A Landau-level droplet of twelve bosons at L = 13 with V₀, V₂ and V₄ repulsion: bounds from smaller clusters

Twelve bosons in the plane are restricted to one Landau level, with orbitals of angular momentum 0, 1, 2, … and total angular momentum L = 13, which leaves 100 states. A pair of relative angular momentum m (even) has the energy V_m = 1 at m = 0, 0.5 at m = 2, 0.25 at m = 4 and 0 beyond. Bound the least interaction energy E.

After allowing for any numerical error, bounds are rounded outwards (lower ones down, upper ones up). Gaps come from the printed numbers.

The energy is Σ V_m n_m, where n_m ≥ 0 is the mean number of pairs with that m, so conditions on the n_m bound it from below. The m of the 66 pairs sum to 12/2 times the part of L that isn't in the centre of mass, so Σ m n_m ≤ 12·13/2 = 78, a mean m ≤ 13/11. The optimum, on the convex hull of V_m, is n₀ = 27 and n₂ = 39, with V₀ = 1 and V₂ = 0.5, so E ≥ 27·1 + 39·0.5 → 46.50.

The guiding-centre structure factor at wave number √x is a mean square. Averaged over directions, that says S(x) = 6 exp(x/2) + Σ n_m L_m(x) ≥ 0, with Laguerre's L_m. That optimum satisfies this at all 19 points tried, so nothing is gained.

Clusters give another bound. Let e_k(M) be the least energy of k particles with angular momentum M. Any k of the twelve have the same energy per pair as the whole, and a mean internal M ≤ 13(k − 1)/11, so the lower convex hull of e_k over all M ≤ 13 bounds that energy. Only M near the mean are listed, but the hull also takes in the others, bounded by diagonalization or by the hull for k − 1.
k = 3, mean M ≤ 26/11: for M = 0 to 7, e₃ ≥ 3, 3, 2.25, 1.875, 1.7812, 1.5468, 1.125, 1.1249. The one internal state at M = 0 has 3 V₀. The one internal state at M = 3 has (3 V₀ + 9 V₂)/4. The hull rests on M = 0 and 3, so E ≥ (66/3)·[(7/33)·3 + (26/33)·1.875] ≥ 46.50.
k = 4, mean M ≤ 39/11: for M = 0 to 8, e₄ ≥ 6, 5.9999, 5, 4.5, 4, 3.9999, 3.3454, 3.0937, 2.683. The hull rests on M = 0 and 4, so E ≥ (66/6)·[(5/44)·6 + (39/44)·4] ≥ 46.50.
k = 5, mean M ≤ 52/11: for M = 0 to 9, e₅ ≥ 10, 9.9999, 8.75, 8.125, 7.5, 6.875, 6.5783, 6.1992, 5.6017, 5.2526. The hull rests on M = 0 and 5, so E ≥ (66/10)·[(3/55)·10 + (52/55)·6.875] ≥ 46.50.
k = 6, mean M ≤ 65/11: for M = 1 to 10, e₆ ≥ 14.9999, 13.5, 12.75, 12, 11.25, 10.5, 10.3422, 9.5589, 9.022, 8.4837. The hull rests on M = 0 and 6, so E ≥ (66/15)·[(1/66)·15 + (65/66)·10.5] ≥ 46.50.
k = 7, mean M ≤ 78/11: for M = 3 to 12, e₇ ≥ 18.375, 17.5, 16.625, 15.75, 14.875, 14.5311, 13.8513, 13.1247, 12.5534, 11.9673. The hull rests on M = 7 and 10, so E ≥ (66/21)·[(32/33)·14.875 + (1/33)·13.1247] ≥ 46.58.
k = 8, mean M ≤ 91/11: for M = 4 to 13, e₈ ≥ 24, 23, 22, 21, 20, 19.705, 18.8155, 18.0283, 17.3235, 16.7537. The hull rests on M = 8 and 12, so E ≥ (66/28)·[(41/44)·20 + (3/44)·17.3235] ≥ 46.71.

From above, the best single configuration, in the orbitals 0⁷ 2⁴ 5¹ (exponents are occupations), has n₀, n₂, …, n₁₂ ≈ 39.00, 19.94, 5.38, 1.69, 0, 0, 0 and, from all its unrounded n_m, E ≤ 50.32. Diagonalization gives 31.66, 30.47, 3.08, 0.77, 0.01, 2×10⁻⁵, 4×10⁻⁹ and E ≤ 47.67.
bound | largest matrix | E ≥ | gap/47.67 | time
pairs | 1 | 46.50 | 2.5% | –
pairs and S(x) | 1 | 46.50 | 2.5% | 2 ms
k = 3 | 8 | 46.50 | 2.5% | 8 ms
k = 4 | 15 | 46.50 | 2.5% | 5 ms
k = 5 | 23 | 46.50 | 2.5% | 6 ms
k = 6 | 35 | 46.50 | 2.5% | 8 ms
k = 7 | 82 | 46.58 | 2.3% | 10 ms
k = 8 | 89 | 46.71 | 2.0% | 20 ms

For L = 10 to 15, the best of these methods, rerun at each L, put E in [51.00, 51.01], [49.50, 49.51], [48.00, 48.01], [46.71, 47.67], [45.70, 46.34], [44.70, 45.09]. So it falls strictly on reaching L = 11, 12, 13, 14 and 15, where the lowest state can't be a centre-of-mass excitation.